From DQG towards DQG+T1+T2, one inequality at a time: SNO⁻ with N–O at 2.1 Å, (6e, 6o)

The model geometry is Cs, with these bond lengths in Å: N–O 1.22; N–S 1.72. Angle: S–N–O 118°. From there N–O is set to 2.1 Å, the pieces moving rigidly. H is the Coulomb Hamiltonian of 6 electrons in the 6 natural orbitals of a ¹A′ CASSCF/cc-pVDZ solution, with 13 inner orbitals (11 a′, 2 a″) kept full. This finite model is defined by its integrals in double precision, and its lower bounds say nothing about the continuum.

Orbitals (Cs labels; main atomic weights):
1 (a′): σ(N–S); N 2p 51%, S 3p 42%
2 (a′): σ(N–O); O 2p 58%, N 2p 39%
3 (a″): π(N–O); O 2p 55%, N 2p 40%
4 (a″): π*(N–O); N 2p 47%, O 2p 45%
5 (a′): σ*(N–O); N 2p 52%, O 2p 39%
6 (a′): σ*(N–S); S 3p 50%, N 2p 31%

The determinant Φ with occupations |222000⟩ lies at −526.4296 hartree. E is H's lowest singlet eigenvalue, in millihartree (mEh) from there, and −E will be called the correlation energy. Starting from the DQG lower bound, how much does each short violated inequality of type T1 or T2 buy?

Energy bounds are rounded outwards (lower ones down, upper ones up). The gaps and percentages that follow come from the printed numbers.

⟨H⟩ is linear in the one- and two-electron density matrices (the moments), so its minimum under conditions that every state obeys is a lower bound, here certified in interval arithmetic. The minimizing moments are called the optimum. With annihilators a, occupations n = a†a and their total N, ⟨B†B⟩ ≥ 0 for any linear combination B of monomials aa (D), a†a† (Q) or a†a (G). For aaa (T1) or a†aa (T2), the three-electron terms cancel in ⟨B†B + BB†⟩ ≥ 0. The moments are spin-invariant, and obey the sum rules ⟨X(N − 6)⟩ = ⟨XS_z⟩ = 0 for X = 1 or a†a.

Full CI (95 ¹A′ functions) gives a state Ψ with the leading weights |222000⟩ 0.519, |220200⟩ 0.226, |211110⟩ 0.096, |202020⟩ 0.078, |200220⟩ 0.058, |022002⟩ 0.0073 and occupations 1.964, 1.618, 1.318, 0.682, 0.382, 0.036. With such a weight, Φ may lie well above the Hartree–Fock determinant, which would make relative gaps look smaller. Ψ proves E ≤ −326.92 and is numerically exact, so a lower bound's gap to that is its own slack. DQG gives E ≥ −343.24, a gap of 5.0% of the correlation energy, and DQG+T1+T2 gives E ≥ −331.90 (1.5%, in 0.7 s). Each step below finds a few monomials that expose a violation in the last optimum, imposes the condition on all their combinations (a small block of its matrix), and minimizes again. Progress is given as a share of the way from DQG to DQG+T1+T2. Moments are uncertified, and those of the DQG optimum include the occupations 1.957, 1.629, 1.367, 0.634, 0.371, 0.043.

Step 1. The optimum violates T2 on orbitals 2 [σ(N–O)], 3 [π(N–O)], 4 [π*(N–O)] and 5 [σ*(N–O)]. Take B₁ = a†₄↓a₅↑a₃↑ and B₂ = a†₅↓a₅↑a₂↑ (braces are anticommutators).
rounded mean of | Ψ | DQG
{B₁†, B₁} = n₃↑(1−n₄↓)n₅↑ + (1−n₃↑)n₄↓(1−n₅↑) = n₄↓ − n₃↑n₄↓ + n₃↑n₅↑ − n₄↓n₅↑ | 0.312 | 0.336
{B₂†, B₂} = n₂↑n₅↑(1−n₅↓) + (1−n₂↑)(1−n₅↑)n₅↓ | 0.062 | 0.017
{B₁†, B₂} = −[n₅↑ + (1−n₅↑)]a†₃↑a†₅↓a₄↓a₂↑ = −a†₃↑a†₅↓a₄↓a₂↑ | 0.133 | 0.104
In the last column the cross term's size exceeds the Cauchy–Schwarz limit √(0.336×0.017) = 0.076. For B = B₁ − 3B₂, ⟨B†B + BB†⟩ = 0.336 + 9×0.017 − 6×0.104 = −0.135, against 0.072 in Ψ. Then E ≥ −342.97, up by 0.27, and 2.4% of the way.

Step 2. The optimum violates T2 on orbitals 2 [σ(N–O)], 3 [π(N–O)] and 5 [σ*(N–O)]. Take B₁ = a†₂↓a₃↑a₂↑ and B₂ = a†₃↓a₅↑a₂↑.
rounded mean of | Ψ | after step 1
{B₁†, B₁} = n₂↑(1−n₂↓)n₃↑ + (1−n₂↑)n₂↓(1−n₃↑) = n₂↓ − n₂↑n₂↓ + n₂↑n₃↑ − n₂↓n₃↑ | 0.006 | 0.002
{B₂†, B₂} = n₂↑(1−n₃↓)n₅↑ + (1−n₂↑)n₃↓(1−n₅↑) | 0.002 | −0.002
{B₁†, B₂} = [n₂↑ + (1−n₂↑)]a†₃↑a†₃↓a₅↑a₂↓ = a†₃↑a†₃↓a₅↑a₂↓ | 0.000 | 0.013
The last column's −0.002 for B₂ is already impossible, and the cross term makes it worse. For B = B₁ − B₂, ⟨B†B + BB†⟩ = 0.002 − 0.002 − 2×0.013 = −0.026, against 0.008 in Ψ. Then E ≥ −342.78, up by 0.19, and 4.1% of the way.

Step 3. The optimum violates T2 on orbitals 3 [π(N–O)], 4 [π*(N–O)] and 5 [σ*(N–O)]. Take B₁ = a†₅↓a₃↓a₃↑, B₂ = a†₅↓a₄↓a₄↑ and B₃ = a†₅↓a₄↑a₃↓.
rounded mean of | Ψ | after step 2
{B₁†, B₁} = n₃↑n₃↓(1−n₅↓) + (1−n₃↑)(1−n₃↓)n₅↓ = n₅↓ + n₃↑n₃↓ − n₃↑n₅↓ − n₃↓n₅↓ | 0.588 | 0.618
{B₂†, B₂} = n₄↑n₄↓(1−n₅↓) + (1−n₄↑)(1−n₄↓)n₅↓ | 0.312 | 0.310
{B₃†, B₃} = n₃↓n₄↑(1−n₅↓) + (1−n₃↓)(1−n₄↑)n₅↓ | 0.006 | 0.001
{B₁†, B₂} = [(1−n₅↓) + n₅↓]a†₃↑a†₃↓a₄↓a₄↑ = a†₃↑a†₃↓a₄↓a₄↑ | −0.417 | −0.420
{B₁†, B₃} = −[n₃↓(1−n₅↓) − (1−n₃↓)n₅↓]a†₃↑a₄↑ = −(n₃↓ − n₅↓)a†₃↑a₄↑ | −0.006 | 0.013
{B₂†, B₃} = −[n₄↑(1−n₅↓) − (1−n₄↑)n₅↓]a†₄↓a₃↓ = −(n₄↑ − n₅↓)a†₄↓a₃↓ | 0.005 | −0.044
For B = B₁ + 2B₂ + 3B₃, the last column gives ⟨B†B + BB†⟩ = 0.618 + 4×0.310 + 9×0.001 − 4×0.420 + 6×0.013 − 12×0.044 = −0.263, against 0.246 in Ψ. Then E ≥ −341.90, up by 0.88, and 12% of the way.

Step 4. The optimum violates T1 on orbitals 2 [σ(N–O)], 3 [π(N–O)], 4 [π*(N–O)] and 5 [σ*(N–O)]. Take B₁ = a₄↓a₄↑a₂↑ and B₂ = a₅↑a₄↓a₃↑.
rounded mean of | Ψ | after step 3
{B₁†, B₁} = n₂↑n₄↑n₄↓ + (1−n₂↑)(1−n₄↑)(1−n₄↓) = 1 − n₂↑ − n₄↑ − n₄↓ + n₂↑n₄↑ + n₂↑n₄↓ + n₄↑n₄↓ | 0.311 | 0.329
{B₂†, B₂} = n₃↑n₄↓n₅↑ + (1−n₃↑)(1−n₄↓)(1−n₅↑) | 0.033 | 0.033
{B₁†, B₂} = −[n₄↓ + (1−n₄↓)]a†₂↑a†₄↑a₅↑a₃↑ = −a†₂↑a†₄↑a₅↑a₃↑ | 0.098 | 0.119
In the last column the cross term's size exceeds the Cauchy–Schwarz limit √(0.329×0.033) = 0.104. For B = B₁ − 3B₂, ⟨B†B + BB†⟩ = 0.329 + 9×0.033 − 6×0.119 = −0.088, against 0.020 in Ψ. Then E ≥ −341.69, up by 0.21, and 14% of the way.

Step 5. The optimum violates T1 on orbitals 2 [σ(N–O)], 3 [π(N–O)], 4 [π*(N–O)] and 5 [σ*(N–O)]. Take B₁ = a₅↓a₅↑a₂↑ and B₂ = a₄↓a₃↑a₂↑.
rounded mean of | Ψ | after step 4
{B₁†, B₁} = n₂↑n₅↑n₅↓ + (1−n₂↑)(1−n₅↑)(1−n₅↓) = 1 − n₂↑ − n₅↑ − n₅↓ + n₂↑n₅↑ + n₂↑n₅↓ + n₅↑n₅↓ | 0.001 | 0.002
{B₂†, B₂} = n₂↑n₃↑n₄↓ + (1−n₂↑)(1−n₃↑)(1−n₄↓) | 0.005 | 0.000
{B₁†, B₂} = [n₂↑ + (1−n₂↑)]a†₅↑a†₅↓a₄↓a₃↑ = a†₅↑a†₅↓a₄↓a₃↑ | 0.000 | 0.009
In the last column B₂ has a mean square of about zero, which by Cauchy–Schwarz leaves no room for such a cross term. For B = B₁ − B₂, ⟨B†B + BB†⟩ = 0.002 + 0.000 − 2×0.009 = −0.016, against 0.006 in Ψ. Then E ≥ −341.57, up by 0.12, and 15% of the way.

Step 6. The optimum violates T1 on orbitals 2 [σ(N–O)], 3 [π(N–O)], 4 [π*(N–O)] and 5 [σ*(N–O)]. Take B₁ = a₅↑a₃↓a₂↑ and B₂ = a₄↑a₃↓a₃↑.
rounded mean of | Ψ | after step 5
{B₁†, B₁} = n₂↑n₃↓n₅↑ + (1−n₂↑)(1−n₃↓)(1−n₅↑) = 1 − n₂↑ − n₃↓ − n₅↑ + n₂↑n₃↓ + n₂↑n₅↑ + n₃↓n₅↑ | 0.061 | 0.048
{B₂†, B₂} = n₃↑n₃↓n₄↑ + (1−n₃↑)(1−n₃↓)(1−n₄↑) | 0.001 | 0.000
{B₁†, B₂} = [n₃↓ + (1−n₃↓)]a†₂↑a†₅↑a₄↑a₃↑ = a†₂↑a†₅↑a₄↑a₃↑ | −0.007 | −0.018
In the last column B₂ has a mean square of about zero, which by Cauchy–Schwarz leaves no room for such a cross term. For B = B₁ + 2B₂, ⟨B†B + BB†⟩ = 0.048 + 4×0.000 − 4×0.018 = −0.024, against 0.037 in Ψ. Then E ≥ −341.55, up by 0.02, and 15% of the way.

Step 7. The optimum violates T2 on orbitals 1 [σ(N–S)], 2 [σ(N–O)], 5 [σ*(N–O)] and 6 [σ*(N–S)]. Take B₁ = a†₁↓a₆↓a₂↑ and B₂ = a†₁↓a₅↓a₁↑.
rounded mean of | Ψ | after step 6
{B₁†, B₁} = (1−n₁↓)n₂↑n₆↓ + n₁↓(1−n₂↑)(1−n₆↓) = n₁↓ − n₁↓n₂↑ − n₁↓n₆↓ + n₂↑n₆↓ | 0.1972 | 0.1946
{B₂†, B₂} = n₁↑(1−n₁↓)n₅↓ + (1−n₁↑)n₁↓(1−n₅↓) | 0.0034 | −0.0004
{B₁†, B₂} = [(1−n₁↓) + n₁↓]a†₂↑a†₆↓a₅↓a₁↑ = a†₂↑a†₆↓a₅↓a₁↑ | 0.0180 | 0.0252
The last column's −0.0004 for B₂ is already impossible, and the cross term makes it worse. For B = B₁ − 5B₂, ⟨B†B + BB†⟩ = 0.1946 − 25×0.0004 − 10×0.0252 = −0.0674, against 0.1022 in Ψ. Then E ≥ −341.36, up by 0.19, and 17% of the way.

Step 8. The optimum violates T2 on orbitals 2 [σ(N–O)], 3 [π(N–O)], 4 [π*(N–O)] and 5 [σ*(N–O)]. Take B₁ = a†₅↓a₄↑a₂↑ and B₂ = a†₄↓a₄↑a₃↑.
rounded mean of | Ψ | after step 7
{B₁†, B₁} = n₂↑n₄↑(1−n₅↓) + (1−n₂↑)(1−n₄↑)n₅↓ = n₅↓ + n₂↑n₄↑ − n₂↑n₅↓ − n₄↑n₅↓ | 0.311 | 0.315
{B₂†, B₂} = n₃↑n₄↑(1−n₄↓) + (1−n₃↑)(1−n₄↑)n₄↓ | 0.062 | 0.042
{B₁†, B₂} = −[n₄↑ + (1−n₄↑)]a†₂↑a†₄↓a₅↓a₃↑ = −a†₂↑a†₄↓a₅↓a₃↑ | 0.133 | 0.122
In the last column the cross term's size exceeds the Cauchy–Schwarz limit √(0.315×0.042) = 0.115. For B = B₁ − 3B₂, ⟨B†B + BB†⟩ = 0.315 + 9×0.042 − 6×0.122 = −0.039, against 0.071 in Ψ. Then E ≥ −341.34, up by 0.02, and 17% of the way.

Some later steps, taken in the same way:
step | type | the block's lowest eigenvalue | E ≥ | of the way | gap over −E
10 | T2 | −0.0047 | −341.04 | 19% | 4.3%
15 | T1 | −0.0032 | −340.61 | 23% | 4.2%
20 | T1 | −0.0018 | −340.39 | 25% | 4.1%
30 | T1 | −0.0020 | −339.67 | 31% | 3.9%
40 | T1 | −0.0011 | −339.15 | 36% | 3.7%

At step 10, withdrawing the block of step 1, 2, 3, 4, 5, 6, 7 or 8 would cost 0.78, 0.18, 1.10, 0.32, 0.12, 0.01, 0.36 or under 0.01 mEh. After step 40, the whole matrices still have an eigenvalue of −0.0099 in T1 and −0.020 in T2.